Handy–Bessis bounds for the potential 5/r inside a hard wall at r = 1 (three dimensions, ℓ = 0)

A particle in three dimensions has H = ½p² + V(r) inside a hard wall at r = 1, with V = 5/r and ħ = m = 1. Its angular momentum is ℓ = 0. Bound the lowest level of this sector, E₀.

Bounds, including derived ones, are rounded outwards (lower ones down, upper ones up). Widths and widening factors come from the printed numbers.

The reduced radial function u obeys −0.5u″ + Uu = Eu, with U = V, and vanishes at the origin like r. The lowest state has no node, so μₜ = ∫rᵗ Gu dr, with G = r, are the moments of a positive measure. For a test function Gh, (H − E)Gh = GR with
  R = −0.5h″ − r⁻¹h′ + (5r⁻¹ − E)h.
At E = E₀, ∫GRu dr = −σh(1), where σ = 0.5r |u′| at r = 1. Taking h = rᵗ gives
  −Eμₜ + 5μₜ₋₁ − 0.5t(t + 1)μₜ₋₂ + σ = 0
With μ₀ = 1, in terms of E and μ₁,
  σ = (−25 + E + 5Eμ₁)/6
  μ₋₁ = (5 + E − Eμ₁)/6

Their Hankel matrix must be positive, also when weighted by r⁻¹ − 1. Where that fails, some h has R > 0 and is not negative at a wall, which the integral above forbids at E₀. At E = 15,
  h = r⁴ − 2r³ + 0.53r² + 0.384r + 0.0863
  h′ = 4r³ − 6r² + 1.06r + 0.384
  h″ = 12r² − 12r + 1.06
  R = −15r⁴ + 35r³ − 27.95r² + 8.89r − 0.9645 + 0.0475r⁻¹
R is positive for 0 < r < 1, with minimum 0.0024 at r ≈ 0.590. As h > 0 too, the local energy E + R/h exceeds E, and E₀ > 15 (Barta).
At E = 15.7,
  h = −r⁴ + 1.9r³ − 0.4r² − 0.46r − 0.0396
  h′ = −4r³ + 5.7r² − 0.8r − 0.46
  h″ = −12r² + 11.4r − 0.8
  R = 15.7r⁴ − 34.83r³ + 25.78r² − 6.178r − 0.47828 + 0.262r⁻¹
R is positive for 0 < r < 1, with minimum 0.0023 at r ≈ 0.385. Here h(1) = 0.0004, and h changes sign just inside the wall. Kept only where h < 0, so that hR < 0, the test function is a trial state of energy below E, so E₀ < 15.7.
The table has the best bounds found as more moments are used, each with an exactly checked h. Diagonalization guides the search for E. The interval's width is relative to the first excitation energy in this sector, E₁ − E₀ ≈ 18.5.

moments up to | matrix size | E₀ | width | seconds
r² | 2 | ≥ 13.5 | — | 0.03
r⁴ | 3 | [15.06, 15.60] | 0.029 | 0.03
r⁶ | 4 | [15.387, 15.404] | 9.2×10⁻⁴ | 0.04
r⁸ | 5 | [15.39431, 15.39473] | 2.3×10⁻⁵ | 0.05
r¹⁰ | 6 | [15.394469, 15.3944829] | 7.5×10⁻⁷ | 0.08
r¹² | 7 | [15.3944778, 15.3944781] | 1.6×10⁻⁸ | 0.07

With moments up to r⁴: leaving out the matrix weighted by r⁻¹ − 1 widens the interval to [13.6, 15.60], by a factor of 3.7.

E₀ is concave in the coefficient of r⁻¹ in V, with slope ⟨r⁻¹⟩. The same method gives E₀ ≥ 13.491112 at 4 and E₀ ≥ 17.241552 at 6. The chords to E₀ ≤ 15.3944781 at 5 put ⟨r⁻¹⟩ in [1.847, 1.904], and diagonalization gives 1.873.

Let E* be the lowest level for ℓ = 1. With test functions r² h,
  R = −0.5h″ − 2r⁻¹h′ + (5r⁻¹ − E)h
  −Eμₜ + 5μₜ₋₁ − 0.5t(t + 3)μₜ₋₂ + σ = 0
  σ = (−25 + 2E + 5Eμ₁)/7
  μ₋₁ = (5 + E − Eμ₁)/7
At E = 18,
  h = r⁴ + 10r³ − 25r² + 9.8r + 4.21
  h′ = 4r³ + 30r² − 50r + 9.8
  h″ = 12r² + 60r − 50
  R = −18r⁴ − 175r³ + 486r² − 391.4r + 98.22 + 1.45r⁻¹
R is positive for 0 < r < 1, with minimum 0.049 at r ≈ 0.674. Also h > 0, so E* > 18.
At E = 19.4,
  h = −r⁴ − 100r³ + 230r² − 130r + 1.03
  h′ = −4r³ − 300r² + 460r − 130
  h″ = −12r² − 600r + 460
  R = 19.4r⁴ + 1935r³ − 4948r² + 4572r − 1819.982 + 265.15r⁻¹
R is positive for 0 < r < 1, with minimum 0.99 at r ≈ 0.807. Here h(1) = 0.03, and h changes sign at r ≈ 0.00804 and just inside the wall, so E* < 19.4.
Moments up to r¹² put E* in [18.9281554, 18.9281557], and E* − E₀ in [3.5336773, 3.5336779].